Which solvable potential comes closest to the cubic soft-core Coulomb potential?

In the continuum in three dimensions, H = −½∇² + V(r) in atomic units, with V(r) = −1/(r³ + 8000)^(1/3). With n radial nodes, bound the levels (n = 0, ℓ = 0), (n = 0, ℓ = 1), (n = 1, ℓ = 0) and (n = 1, ℓ = 1) by pointwise comparison with solvable potentials. Errors, in brackets, are relative to the binding energy.

Bounds are rounded outwards (lower ones down, upper ones up); bounds on U − W may have an extra margin. Errors and the gap come from the printed numbers.

Let U be V plus the centrifugal term. If U − W ≥ c everywhere, min–max puts each level above c plus W's level, and U − W ≤ c puts it below. Each c is proved in interval arithmetic, for rounded parameters. Only some of the forms tried are listed. On each side the last is the best, leaving aside any that barely improves on a simpler one. Errors are measured from the middle of the node count's interval.

For n = 0, ℓ = 0, U = −1/(r³ + 8000)^(1/3), and a validated node count gives −0.039694 < E < −0.039693.
- The Coulomb form, W = ½[s(s − 1)/r² − b/r], has the level ½[−b²/(2n + 2s)²]. With s = 1 and b = 0.174: W = −0.087/r and U − W ≥ −0.03962, tightest at r ≈ 12. Adding ½[−(0.174/2)²] ≈ −0.003785 gives E ≥ −0.0435 (9.6%).
- The Pöschl–Teller form, W = ½[α²s(s − 1)/sinh²(αr) − α²b(b + 1) sech²(αr)], has the level ½[−α²(b − s − 2n)²] if b > s + 2n. With α = 0.031, s = 1 and b = 8.46: W = −0.0384551838 sech²(0.031r) and U − W ≥ −0.01329, tightest at r ≈ 13 and 49. Adding ½[−(0.031·7.46)²] ≈ −0.026741 gives E ≥ −0.04004 (0.87%).
- From below, the search found no gain from moving s away from 1 in the Coulomb form.
- The oscillator form, W = ½[s(s − 1)/r² + b²r²], has the level ½[b(4n + 2s + 1)]. With s = 1 and b = 0.00719: W = 0.00002584805r² and U − W ≤ −0.05, tightest at r ≈ 0 and 19. Adding ½[0.00719·3] ≈ 0.010785 gives E ≤ −0.03921 (1.2%).
- Pöschl–Teller, with α = 0.02, s = 1.03 and b = 19.4: W = 0.00000618/sinh²(0.02r) − 0.079152 sech²(0.02r) and U − W ≤ 0.02804, tightest at r ≈ 5.8 and 19. Adding ½[−(0.02·18.37)²] ≈ −0.067491 gives E ≤ −0.03945 (0.61%).
The gap is 1.5%. This is how far the two best curves lie from U:
r | 3.6 | 7.5 | 13 | 19 | 27
probability inside r | 2% | 15% | 51% | 83% | 98%
Pöschl–Teller, below | 0.001367 | 0.000588 | 0.000004 | 0.000301 | 0.000685
Pöschl–Teller, above | 0.000390 | 0.000066 | 0.000211 | 0.000018 | 0.001201

For n = 0, ℓ = 1, U = −1/(r³ + 8000)^(1/3) + 1/r², and a validated node count gives −0.032721 < E < −0.032720.
- Coulomb, with s = 2 and b = 0.488: W = 1/r² − 0.244/r and U − W ≥ −0.02832, tightest at r ≈ 16. Adding ½[−(0.488/4)²] ≈ −0.00744 gives E ≥ −0.0358 (9.4%).
- Pöschl–Teller, with α = 0.034, s = 2 and b = 7.54: W = 0.001156/sinh²(0.034r) − 0.0372183448 sech²(0.034r) and U − W ≥ −0.01516, tightest at r ≈ 18 and 37. Adding ½[−(0.034·5.54)²] ≈ −0.017740 gives E ≥ −0.03290 (0.55%).
- Oscillator, with s = 2 and b = 0.00718: W = 1/r² + 0.0000257762r² and U − W ≤ −0.04998, tightest at r ≈ 0 and 19. Adding ½[0.00718·5] ≈ 0.017950 gives E ≤ −0.03203 (2.1%).
- Pöschl–Teller, with α = 0.026, s = 2.02 and b = 11.9: W = 0.0006964152/sinh²(0.026r) − 0.05188638 sech²(0.026r) and U − W ≤ 0.000515, tightest at r ≈ 6.9 and 20. Adding ½[−(0.026·9.88)²] ≈ −0.032994 gives E ≤ −0.03247 (0.77%).

For n = 1, ℓ = 0, U = −1/(r³ + 8000)^(1/3), and a validated node count gives −0.027049 < E < −0.027048.
- Coulomb, with s = 1 and b = 0.493: W = −0.2465/r and U − W ≥ −0.02817, tightest at r ≈ 16. Adding ½[−(0.493/4)²] ≈ −0.00760 gives E ≥ −0.0358 (32%).
- Pöschl–Teller, with α = 0.034, s = 1 and b = 7.56: W = −0.0374044608 sech²(0.034r) and U − W ≥ −0.015392, tightest at r ≈ 18 and 37. Adding ½[−(0.034·4.56)²] ≈ −0.012019 gives E ≥ −0.02742 (1.4%).
- Oscillator, with s = 1 and b = 0.00633: W = 0.00002003445r² and U − W ≤ −0.04732, tightest at r ≈ 24. Adding ½[0.00633·7] ≈ 0.02216 gives E ≤ −0.0251 (7.2%).
- Pöschl–Teller, with α = 0.025, s = 1.01 and b = 12.2: W = 0.00000315625/sinh²(0.025r) − 0.050325 sech²(0.025r) and U − W ≤ 0.000024, tightest at r ≈ 23 and ∞. Adding ½[−(0.025·9.19)²] ≈ −0.026393 gives E ≤ −0.02636 (2.5%).

For n = 1, ℓ = 1, U = −1/(r³ + 8000)^(1/3) + 1/r², and a validated node count gives −0.022206 < E < −0.022205.
- Coulomb, with s = 2 and b = 0.858: W = 1/r² − 0.429/r and U − W ≥ −0.01827, tightest at r ≈ 21. Adding ½[−(0.858/6)²] ≈ −0.01022 gives E ≥ −0.0285 (28%).
- Pöschl–Teller, with α = 0.033, s = 2 and b = 7.83: W = 0.001089/sinh²(0.033r) − 0.03764613105 sech²(0.033r) and U − W ≥ −0.014414, tightest at r ≈ 41. Adding ½[−(0.033·3.83)²] ≈ −0.007987 gives E ≥ −0.02241 (0.92%).
- Pöschl–Teller, with α = 0.024, s = 2 and b = 12.6: W = 0.000576/sinh²(0.024r) − 0.04935168 sech²(0.024r) and U − W ≤ 0.00066, tightest at r ≈ 25. Adding ½[−(0.024·8.6)²] ≈ −0.02130 gives E ≤ −0.0206 (7.2%).
- Kratzer, with s = 4.76 and b = 2.44: W = 8.9488/r² − 1.22/r and U − W ≤ 0.00166, tightest at r ≈ 16 and 59. Adding ½[−(2.44/11.52)²] ≈ −0.02243 gives E ≤ −0.0207 (6.8%).
- The trigonometric Rosen–Morse form, W = ½[s(s − 1)α²/sin²(αr) − bα cot(αr)], has the level ½[−b²/(2n + 2s)² + α²(n + s)²] inside a wall at π/α. With α = 0.031, s = 3.34 and b = 1.18: W = 0.0037553958/sin²(0.031r) − 0.01829 cot(0.031r) and U − W ≤ −0.021255, tightest at r ≈ 11 and 37. Adding ½[0.13454² − (1.18/8.68)²] ≈ −0.000190 gives E ≤ −0.02144 (3.4%).

By these comparisons, the step from (n = 0, ℓ = 1) up to (n = 1, ℓ = 0) is between 0.0050 and 0.0066, which proves their order.